Quantum bond vibrations in a C₁₆H₁₄ skeleton with one six-membered ring and one eight-membered ring

In a Su–Schrieffer–Heeger model without Coulomb terms, 16 π electrons in all, each of spin ½, move on 16 carbon atoms, bonded along 1–2–3–4–5–6–7–8–9–10–11–12–5, 3–14–13–6, 13–15–16. The one-electron matrix h has −t on each of the 17 bonds, and each t is the coordinate of its own untruncated oscillator, with the potential (t − 1)²/κ and the quantum ω. In units of an unstrained bond's hopping, κ = 0.5 and ω = 0.2. Enclose the ground energy E, counted from the free oscillators' zero-point energy.

Bounds are rounded outwards (lower ones down, upper ones up), and both terms of a bond's energy are rounded so as to lower it. The tables' gaps come from the printed numbers.

At t = 1, det(x + h) = x¹⁶ − 17x¹⁴ + 114x¹² − 389x¹⁰ + 721x⁸ − 712x⁶ + 339x⁴ − 62x² + 1. The occupied Hückel levels are −2.386, −1.868, −1.685, −1.478, −1.315, −0.785, −0.654, −0.133, which before rounding give −20.610. A Lewis structure that doubles 1–2, 3–14, 4–5, 6–13, 7–8, 9–10, 11–12, 15–16, at t = 1.5, gives E ≤ −8·2.5 = −20.

At any geometry the electrons' energy is at least −tr|X|, with X = h − μ, and tr|X| ≤ tr(A + XA⁻¹X)/2 for every matrix A > 0. That is quadratic in the t's, so H lies above a set of softened harmonic oscillators. For μ = 0 and a diagonal A, each atom adds −A/2. A bond gains −ct², with c the mean of 1/A on its two atoms, and its ground energy is −c/(1 − κc) + (ω/2)(√(1 − κc) − 1).
A = 2, as in McClelland's bound, gives E ≥ −16·1 − 17(0.6667 + 0.0134) = −27.5617. Better, take A = 1.4 on the two atoms with one bond, 1.9 on the ten atoms with two bonds and 2.3 on the four atoms with three bonds:
two bonds of type 1–2: c = 165/266, 1 − κc = 367/532, energy −0.8992 − 0.017
five bonds of type 2–2: c = 10/19, 1 − κc = 14/19, energy −0.7143 − 0.0142
eight bonds of type 2–3: c = 210/437, 1 − κc = 332/437, energy −0.6326 − 0.0129
two bonds of type 3–3: c = 10/23, 1 − κc = 18/23, energy −0.5556 − 0.0116
So E ≥ −(2·1.4 + 10·1.9 + 4·2.3)/2 − 2·0.9162 − 5·0.7285 − 8·0.6455 − 2·0.5672 = −27.2733.

From above, relaxing the bonds to t = 1 + κp, with p the bond order, moves the levels to −3.05, −2.43, −2.18, −1.92, −1.74, −1.15, −0.93, −0.36, at an elastic cost of 3.490. From the unrounded levels, that determinant gives E ≤ −24.046, and mixing in states with one phonon and one electron–hole pair gives E ≤ −24.124 (40 ms). The unrounded levels' HOMO–LUMO gap goes from 0.267 to 0.721. The tables give upper minus lower bound relative to the upper bound's gain over Hückel, here 3.514. The choice A = |X|, with μ at the Fermi level, makes the inequality exact at one geometry. At the relaxed one its diagonal is 1.36, 1.79, 2.03, 1.65, 2.01, 1.94, 1.64, 1.68, 1.67, 1.66, 1.70, 1.62, 2.01, 1.64, 1.79, 1.36. The first two rows are worked above, and each later bound is a separate certificate with a full matrix A.
A | E ≥ | gap
a number | −27.5617 | 98%
by number of bonds | −27.2733 | 90%
|X| with every t ≈ 1.30 | no bound: the oscillators are unstable | undefined
|X| at the relaxed geometry | −24.480 | 10%
optimized (10 ms) | −24.462 | 9.6%

At the relaxed geometry the comparison potential touches the true one and is convex, so for classical nuclei that geometry is the global minimum (to 10⁻⁶ in energy). The optimized A leaves frequencies of 0.56 to 0.88 times ω. Against the determinant it loses 0.416, 4.1% of that in the potential's minimum and 95.9% in zero-point energy, while the phonon admixture gains 0.078. Uncertified:
bonds | Hückel p | relaxed t | mean t in the lower bound
1–2, 15–16 | 0.90 | 1.46 | 1.46
2–3 | 0.42 | 1.18 | 1.19
3–4 | 0.55 | 1.29 | 1.29
3–14 | 0.64 | 1.33 | 1.31
4–5 | 0.68 | 1.34 | 1.33
5–6 | 0.54 | 1.28 | 1.26
5–12 | 0.37 | 1.16 | 1.19
6–7 | 0.41 | 1.18 | 1.21
6–13 | 0.59 | 1.31 | 1.29
7–8 | 0.80 | 1.43 | 1.39
8–9 | 0.46 | 1.19 | 1.23
9–10 | 0.79 | 1.42 | 1.38
10–11 | 0.45 | 1.19 | 1.22
11–12 | 0.82 | 1.43 | 1.40
13–14 | 0.58 | 1.30 | 1.30
13–15 | 0.43 | 1.18 | 1.19

one change | range of relaxed t | E ≥, relaxed A | E ≥, optimized A | E ≤ | gap
ω = 0.03 | as above | −24.112 | −24.112 | −24.059 | 1.5%
ω = 0.3 | as above | −24.696 | −24.656 | −24.157 | 14%
ω = 0.5 | as above | −25.128 | −25.026 | −24.217 | 22%
ω = 1 | as above | −26.208 | −25.870 | −24.335 | 41%
κ = 0.1 | 1.04 to 1.09 | −21.411 | −21.406 | −21.308 | 14%
κ = 0.2 | 1.07 to 1.18 | −22.193 | −22.182 | −22.008 | 12%
κ = 0.3 | 1.10 to 1.28 | −22.962 | −22.947 | −22.711 | 11%
κ = 1.2 | 1.33 to 2.14 | −29.728 | −29.711 | −29.143 | 6.7%
κ = 1.5 | 1.39 to 2.44 | −31.979 | −31.961 | −31.326 | 5.9%